Weighted clusters for the spin-1/2 XXZ model on the square-octagon lattice with the diameters of its octagons, J = (−1, −1, −1), Δ = −1.5

Spins 1/2 sit on the infinite square-octagon lattice with the diameters of its octagons. Its 2D cell has four sites (A1 to A4), and A4(0,−1) is A4 shifted by (0,−1) cells. Each cell's ten bonds form three symmetry classes:
class 1, J₁ = −1: A1–A2, A1–A3, A2–A4, A3–A4 (making squares)
class 2, J₂ = −1: A1–A4(0,−1), A2–A3(1,0) (making dimers)
class 3, J₃ = −1: A1–A4(1,−1), A1–A4(−1,−1), A2–A3(1,1), A2–A3(1,−1) (diameters, making chains)
H = Σ J (SˣᵢSˣⱼ + SʸᵢSʸⱼ + Δ SᶻᵢSᶻⱼ) counts each bond once, with Δ = −1.5 and ħ = 1. Bound the ground-state energy per site, e.

Bounds are rounded outwards (lower ones down, upper ones up). Unless stated otherwise, gaps and percentages come from the printed numbers.

Let t₁, t₂, t₃ be the means of ⟨SˣSˣ + SʸSʸ⟩ over each class and z₁, z₂, z₃ those of ⟨SᶻSᶻ⟩ over each class. Then e = −t₁ − 0.5 t₂ − t₃ + 1.5 z₁ + 0.75 z₂ + 1.5 z₃. One bond splits by its total Sᶻ, with levels −0.875, 0.125, 0.375. Term by term, e ≥ −(5/2) × 0.875 = −2.1875.

Any state bounds e from above. These repeat a unit along the given cell vectors, perhaps with commuting or disjoint gates on top, so that interval arithmetic can evaluate them on the infinite lattice.
optimized unit | repeated by | e ≤
eight unentangled spins | (1,0) (0,2) | −0.75 + 10⁻⁶
eight spins with 20 commuting gates exp(−iθSᶻSᶻ), one a bond, in local axes | (1,0) (0,2) | −0.8642
one 16-site cluster | (2,0) (1,−2) | −0.8339
one 16-site cluster joined by four 4-site gates | (2,0) (1,−2) | −0.8683

For Anderson's cluster bound, spread one cell's total couplings, −4 for t₁, −2 for t₂, −4 for t₃, 6 for z₁, 3 for z₂ and 6 for z₃, over the matching terms in a cluster, to make an operator W. Averaged over its symmetry copies, ⟨W⟩ = 4e in the ground state, so e ≥ λ/4 for its lowest eigenvalue λ. The weights can be tuned, and other terms added with weights that cancel over equivalent places, since neither changes that average. These are five of 38 clusters tried with tuned weights, each the best trade-off of bound and simplicity in its size range, except II, picked as a weaker contrast:
I, A1 with its five neighbours and one further site: A1, A4(0,−1), A2, A3, A4, A4(1,−1), A4(−1,−1)
II, a square with four of its twelve neighbours: A1, A2, A3(1,−1), A4(1,−1), A1(1,0), A2(0,−1), A3(1,0), A4(0,−1)
III, A1 with its five neighbours and three further sites: A1, A4(0,−1), A2, A3, A4, A4(1,−1), A4(−1,−1), A1(1,0), A1(−1,0)
IV, A1 with its five neighbours and six further sites: A1, A4(0,−1), A2, A3, A4(1,−1), A4(−1,−1), A2(−1,−1), A3(1,−1), A2(0,−1), A3(0,−1), A2(−1,0), A3(1,0)
V, a class-2 bond with its eight neighbours and four further sites: A1, A4(0,−1), A2, A3, A2(0,−1), A3(0,−1), A1(1,0), A1(−1,0), A4(1,−1), A4(−1,−1), A2(−1,0), A3(1,0), A2(−1,−1), A3(1,−1)

The table has certified lower bounds on e, with the number of free weights in brackets. The gap is from a row's best bound to the best trial state's energy, relative to that energy's magnitude, 0.8683.
cluster | sites | bonds by class | equal weights | tuned weights | added pair terms | added four-site terms | gap | seconds
I | 7 | 4+1+2 | −1.1814 | −1.1148 (2) | −1.0928 (4) | −1.0925 (6) | 26% | 0.2
II | 8 | 4+4+4 | −1.2092 | none free | none free | none free | 39% | 0.1
III | 9 | 4+3+4 | −1.2082 | −1.0958 (6) | −0.9747 (14) | not run | 12% | 0.4
IV | 12 | 6+5+6 | −1.1471 | −0.9971 (12) | −0.9628 (38) | not run | 11% | 4
V | 14 | 8+7+8 | −1.0661 | −0.9712 (8) | −0.9568 (20) | not run | 10% | 8
On V, tuned weights close 48% of the gap from −1.0661 and added pair terms 7.3%. The 7 sites of I beat the 8 of II by 0.1167.

Number the sites of V from 1 to 14. Each row's terms share its weight evenly.
for | terms | equal weight | mean in a ground state of that W | tuned weight
t₁ | 1–3, 1–4, 2–5, 2–6 | −2 | 0.212 | −3.67
t₁ | 7–12, 8–11, 9–14, 10–13 | −2 | 0.273 | −0.33
t₂ | 1–2 | −2/7 | 0.114 | −1.81
t₂ | 3–12, 4–11, 5–14, 6–13 | −8/7 | 0.147 | 0.05
t₂ | 7–9, 8–10 | −4/7 | 0.206 | −0.24
t₃ | 1–9, 1–10, 2–7, 2–8 | −2 | 0.228 | −3.65
t₃ | 3–14, 4–13, 5–12, 6–11 | −2 | 0.345 | −0.35
z₁ | 1–3, 1–4, 2–5, 2–6 | 3 | −0.116 | 4.75
z₁ | 7–12, 8–11, 9–14, 10–13 | 3 | −0.135 | 1.25
z₂ | 1–2 | 3/7 | −0.059 | 0.95
z₂ | 3–12, 4–11, 5–14, 6–13 | 12/7 | −0.029 | 1.44
z₂ | 7–9, 8–10 | 6/7 | −0.105 | 0.61
z₃ | 1–9, 1–10, 2–7, 2–8 | 3 | −0.129 | 5.91
z₃ | 3–14, 4–13, 5–12, 6–11 | 3 | −0.175 | 0.09
Equal weights let t₃ be 0.228 on 1–9 but 0.345 on the equivalent 3–14. Tuning gives these two terms the weights −0.91 and −0.088, and both means become 0.213 in a mixture of the tuned W's lowest states. For total Sᶻ = 0, 1, 2, 3, 4, W's lowest levels are −3.8848, −3.8837, −3.8103, −3.3709, −2.9973, and no other sector goes below the least of them. With these rounded weights, interval Cholesky factorization proves W ≥ −3.8848, so e ≥ −0.9712.

That optimum still tells apart operators that the lattice makes equivalent. Added terms equalize the sets (a), (b) and (c) in turn, each the best of up to four tried, using five of the twelve further free weights.
set | added terms | mean just before its turn | weight
(a) | Sᶻ₁Sᶻ₅, Sᶻ₁Sᶻ₆, Sᶻ₂Sᶻ₃, Sᶻ₂Sᶻ₄ | 0.018 | −0.09
(a) | Sᶻ₁Sᶻ₁₁, Sᶻ₁Sᶻ₁₂, Sᶻ₂Sᶻ₁₃, Sᶻ₂Sᶻ₁₄ | 0.013 | 0.49
(a) | Sᶻ₅Sᶻ₉, Sᶻ₆Sᶻ₁₀, Sᶻ₃Sᶻ₇, Sᶻ₄Sᶻ₈ | −0.018 | −0.66
(a) | Sᶻ₇Sᶻ₁₄, Sᶻ₈Sᶻ₁₃, Sᶻ₁₀Sᶻ₁₁, Sᶻ₉Sᶻ₁₂ | −0.017 | 0.26
(b) | Sᶻ₁Sᶻ₁₃, Sᶻ₁Sᶻ₁₄, Sᶻ₂Sᶻ₁₁, Sᶻ₂Sᶻ₁₂ | 0.107 | −2.62
(b) | Sᶻ₃Sᶻ₉, Sᶻ₄Sᶻ₁₀, Sᶻ₅Sᶻ₇, Sᶻ₆Sᶻ₈ | 0.131 | 2.62
(c) | SˣSˣ + SʸSʸ on 1–13, 1–14, 2–11, 2–12 | 0.124 | −1.87
(c) | SˣSˣ + SʸSʸ on 3–9, 4–10, 5–7, 6–8 | 0.129 | 1.87
The 14 earlier weights are now −3.71, −0.29, −2.17, 0.06, 0.11, −3.84, −0.16, 6.5, −0.5, 1.76, 1.17, 0.07, 6.1, −0.1. With this rounding, W ≥ −3.8335, so e ≥ −0.9584, a gain of 0.0128. With unrounded weights, the three steps bring 70%, 20% and 10% of the gain. The table's −0.9568 comes from a separate certificate, with all 20 free weights tuned to seven decimals.

The best lower bound is the table's entry for V with added pair terms, whose certificate isn't printed. So −0.9568 ≤ e ≤ −0.8683, which is 0.1183 to 0.2068 below the unentangled state's −0.75. Diagonalizing 16 sites with periods (2,−2) (1,1) gives an uncertified −0.8832.
uncertified mean | optimum of cluster V | best trial state | difference × coefficient in e
t₁ | 0.2032 | 0.1087 | 0.0945
t₂ | 0.1510 | 0.0488 | 0.0511
t₃ | 0.2128 | 0.1003 | 0.1125
z₁ | −0.1361 | −0.2090 | −0.1094
z₂ | −0.0548 | −0.0115 | 0.0325
z₃ | −0.1467 | −0.2086 | −0.0929
The last column adds up to 0.0883, which differs from cluster V's gap of 0.0885 owing to rounding.

Retuning cluster IV, without added terms, at other values of Δ gives these bounds, beside some of its uncertified means:
Δ | e ≥ | z₁ | z₂ | z₃
−3 | −1.6198 | −0.22 | −0.03 | −0.22
−2.5 | −1.3947 | −0.21 | −0.04 | −0.21
−2 | −1.1827 | −0.18 | −0.06 | −0.19
−1 | −0.8642 | −0.08 | −0.07 | −0.09
−0.5 | −0.7819 | −0.05 | −0.05 | −0.06
0.5 | −0.6632 | −0.04 | −0.03 | −0.04
Used as a trial state at another Δ, the original ground state has energy e + (−z₁ − 0.5 z₂ − z₃)(Δ + 1.5), which can't be below that row's bound. Since e ≤ −0.8683, Δ = 0.5 gives z₁ + 0.5 z₂ + z₃ ≤ (−0.6632 + 0.8683)/(−2) ≤ −0.102 and Δ = −3 gives z₁ + 0.5 z₂ + z₃ ≥ (−1.6198 + 0.8683)/1.5 ≥ −0.501.